Temple and Schur bounds for Cr₄Fe as a fan of 3 triangles

Sites 1, 2, 3, 4 are Cr³⁺ (s = 3/2); site 5 is Fe³⁺ (s = 5/2). H = Σ J Sᵢ·Sⱼ over 7 bonds (model values, cm⁻¹):
J = 35 on 2–5
J = 30 on 1–5, 3–5, 4–5
J = 12 on 1–2, 3–4
J = 10 on 2–3
Bound E(S), the lowest energy of total spin S, and find the ground state's spin.

Bounds are rounded outwards (lower ones down, upper ones up), and the squared elements w and the terms of Schur's sum are rounded up. Errors and differences come from the printed numbers.

With S(…) summing spins, H is H₀ = 12 S₁·S₂ + 12 S₃·S₄ + 30 S(1,2,3,4)·S₅ plus V = 10 S₂·S₃ + 5 S₂·S₅. If S(1,2), S(3,4) and S(1,2,3,4) have spins a, b and c, H₀ has Kambe's levels ε = 6 a(a+1) + 6 b(b+1) − 15 c(c+1) + 15 S(S+1) − 221.25. Piece by piece,
  5 S₂·S(3,5) ≥ −5×(3/2)×(4 + 1) = −37.5
  5 S₂·S₃ ≥ −5×(3/2)×(3/2 + 1) = −18.75
Pairs in several pieces get their full J: 2×5 = 10 on 2–3. So V ≥ −37.5 − 18.75 = −56.25.

By Weyl, a sector's nth level is at least its nth ε − 56.25; ρ is this bound for n = 2. Its first Kambe state has ⟨H⟩ = η ≥ E, where each bond of V adds J × projection factors × the dot product of the groups it joins. V's squared elements w to other states follow from 6j symbols, and only nonzero ones are listed. Temple gives E ≥ η − Σw/(ρ − η) if η < ρ. The Schur complement gives E ≥ L if L < ρ and Σ w/(ε − 56.25 − L) ≤ η − L.

S = 7/2, 40 multiplets: (a, b, c) = (3, 3, 6) at ε = −471, (2, 3, 5) at −327, (3, 2, 5) at −327, (3, 3, 5) at −291, …
  η = −471 + 10×(1/2)×(1/2)×9 + 5×(1/4)×(−35/2) = −470.375, and ρ = −383.25.
  To (2, 3, 5) at −327: w = 5²×455/352 < 32.32
  To (3, 3, 5) at −291: w = 5²×455/704 < 16.16
  Temple: E ≥ −470.375 − 48.48/87.125 ≥ −470.932.
  Schur: L = −470.875 works, as 32.32/87.625 + 16.16/123.625 ≤ 0.3689 + 0.1308 = 0.4997 ≤ 0.5.

S = 5/2, 43 multiplets: (a, b, c) = (2, 3, 5) at ε = −432, (3, 2, 5) at −432, (3, 3, 5) at −396, (2, 2, 4) at −318, …
  η = −432 + 10×(1/2)×(1/2)×6 + 5×(1/5)×(−15) = −432. The lowest ε is degenerate, so Weyl's E ≥ −488.25 stands.

S = 3/2, 36 multiplets: (a, b, c) = (2, 2, 4) at ε = −393, (1, 3, 4) at −381, (3, 1, 4) at −381, (2, 3, 4) at −357, …
  η = −393 + 10×(1/2)×(1/2)×4 + 5×(1/4)×(−25/2) = −398.625, and ρ = −437.25.
  To (1, 3, 4) at −381: w = 10²×9/10 = 90
  To (3, 1, 4) at −381: w = 10²×9/10 = 90
  To (2, 3, 4) at −357: w = 10²×5/8 = 62.5
  To (3, 2, 4) at −357: w = (4×10 − 5×5)²×5/128 < 8.79
  To (3, 3, 4) at −321: w = 10²×11/80 = 13.75
  To (1, 2, 3) at −297: w = 5²×81/56 < 36.17
  To (2, 2, 3) at −273: w = 5²×135/448 < 7.534
  To (3, 2, 3) at −237: w = 5²×9/896 < 0.2512
  Temple fails, as η ≥ ρ.
  Schur: L = −441.757 works, as 90/4.507 + 90/4.507 + 62.5/28.507 + 8.79/28.507 + 13.75/64.507 + 36.17/88.507 + 7.534/112.507 + 0.2512/148.507 ≤ 19.969 + 19.969 + 2.1925 + 0.3084 + 0.2132 + 0.4087 + 0.067 + 0.0017 = 43.1295 ≤ 43.132.

Diagonalization certifies −470.70372 ≤ E(7/2) ≤ −470.70371. Errors from that upper end, relative to η − E ≈ −470.375 + 470.70371 = 0.32871, with Schur and Ritz keeping the lowest Kambe states exactly:
  Weyl: ≥ −527.25 (17202%)
  Temple: ≥ −470.932 (69%)
  1 state: ≥ −470.875 (52%), ≤ −470.375 (100%)
  3 states: ≥ −470.747 (13%), ≤ −470.595 (33%)
  5 states: ≥ −470.70394 (0.070%), ≤ −470.7025 (0.37%)
  9 states: ≥ −470.70373 (<0.01%), ≤ −470.70363 (0.024%)
With the true second level, about −339.0, in place of ρ, Temple's formula would give −470.375 − 48.48/131.375 ≈ −470.744, an error of 12%.

For other spins Weyl gives E(1/2) ≥ −398.25 from (1, 2, 3), E(9/2) ≥ −392.25 from (3, 3, 6), E(11/2) ≥ −227.25 from (3, 3, 6), and no less for the rest. That leaves S = 5/2 and 7/2 open. With every sector diagonalized, E(7/2) ≤ −470.70371 and any other spin has E ≥ −447.9967, so 7/2 is lowest, by at least 22.70701 cm⁻¹.